Delsarte–Yudin bounds for 19 pure states on ℂP³ with the Coulomb repulsion 1/r

N = 19 pure states of a system with 4 levels act as classical particles. Unit vectors x and y have the distance r = √(1 − |⟨x,y⟩|²). The energy E sums 1/r over all 171 pairs, and E₀ is its minimum.

Bounds are rounded outwards (lower ones down, upper ones up). Gaps come from the printed bounds.

With t = |⟨x,y⟩|², a pair has f(t) = 1/(1 − t)^(1/2). The zonal polynomials of ℂP³ are P₁ = (4t − 1)/3, P₂ = (15t² − 10t + 1)/6, P₃ = (56t³ − 63t² + 18t − 1)/10, P₄ = (210t⁴ − 336t³ + 168t² − 28t + 1)/15, … By the addition theorem, each structure factor S_k = 1 + (2/19) Σ_pairs P_k(t) is a sum of squares. For h = Σ c_k P_k,
E = 180.5 c₀ − 9.5 h(1) + Σ_pairs (f − h) + 9.5 Σ_(k≥1) c_k S_k,
so E₀ ≥ 180.5 c₀ − 9.5 h(1) if h ≤ f and c₁, c₂, … ≥ 0.

Where should h touch f? The uniform moments are ⟨t^j⟩ = 1/4, 1/10, 1/20, … If S₁ to S_m vanished, a particle's 18 partners would have Σ t^j = 19⟨t^j⟩ − 1 = 15/4, 9/10, −1/20, … up to j = m. Rule m, the Gauss or Radau quadrature for these sums, puts w partners at each root t of a polynomial. As f's derivatives are nonnegative, its Hermite interpolant there is an h ≤ f. Each has c_k ≥ 0, and proves E₀ ≥ 9.5 Σ w f. The last column is the rule's own 1 + Σ w P_(m+1)(t), which no real configuration can make negative. All entries are calculated from the unrounded t and w.
m | polynomial | t (w) | f(t) | lower bound | S_(m+1)
1 | 24t − 5 | 5/24 (18) | 1.124 | 192.187 | −0.30
2 | t(25t − 6) | 0 (2.38), 6/25 (15.63) | 1.000, 1.147 | 192.8319 | 1.5
At m = 3, 15t² + 30t − 7 has a root outside (0, 1). Rule 2 has S₄ = 1.2, S₅ = 0.60, S₆ = 1.3, S₇ = 0.93, S₈ = 0.94, and nothing negative up to k = 14, so by duality those degrees add nothing.

For an explicit h of degree 2, round the nodes to 0, 0.25, 0.25 (doubled where h is tangent). Calculated unrounded and shown to 6 decimals, f's divided differences are
order 0: 1, 1.154701, 1.154701
order 1: 0.618802, 0.7698
order 2: 0.603993
h = 1 + 0.618802t + 0.603993t(t − 0.25)
= 1 + 0.467804t + 0.603993t²
= 1.17735 + 0.652849 P₁ + 0.241597 P₂.
Here f − h = t(t − 0.25)² f⁽³⁾(ξ)/6 ≥ 0, h(1) = 2.0718 and E₀ ≥ 192.829.

The best of 1000 numerical descents has, numerically, 2 kinds of site (15 + 4). Its pairs lie at t = 0 (×6), 1/16 (×30), 1/4 (×135), where f = 1.000, 1.033, 1.155. Its verified energy gives 192.8319 ≤ E₀ ≤ 192.8685. Random positions average 205.20, so the correlation energy (the amount that the upper bound saves) is 12.33. Relative to the correlation energy, the gap is 5.5% at degree 1 and 0.30% at 2.

Of the remaining gap of 0.0366, Σ (f − h) supplies 92.4% (all shares are uncertified, and from unrounded values). Here the trial's pairs are assigned to the relaxed optimum's nearest shell in t:
r | partners, relaxed | partners, trial | share of gap
0.872 | 15.6 | 14.21 | 6.0%
1.000 | 2.38 | 3.79 | 86.4%
The S_k supply 7.6%. Forbidding P_k at degree 2 adds the last column to the relative gap. A 0 means zero within the solvers' tolerance.
k | c_k | relaxed S_k | trial S_k | share of gap | loss
1 | 0.649 | 0 | 0 | 0% | 177%
2 | 0.236 | 0 | 0.0012 | 7.6% | 5.2%

No slack term can exceed the gap, so a ground state has every r ≥ 0.69 (by interval bounds on the last f − h; the trial's least is 0.866) and S₁ ≤ 0.0366/(9.5c₁) ≤ 0.0060.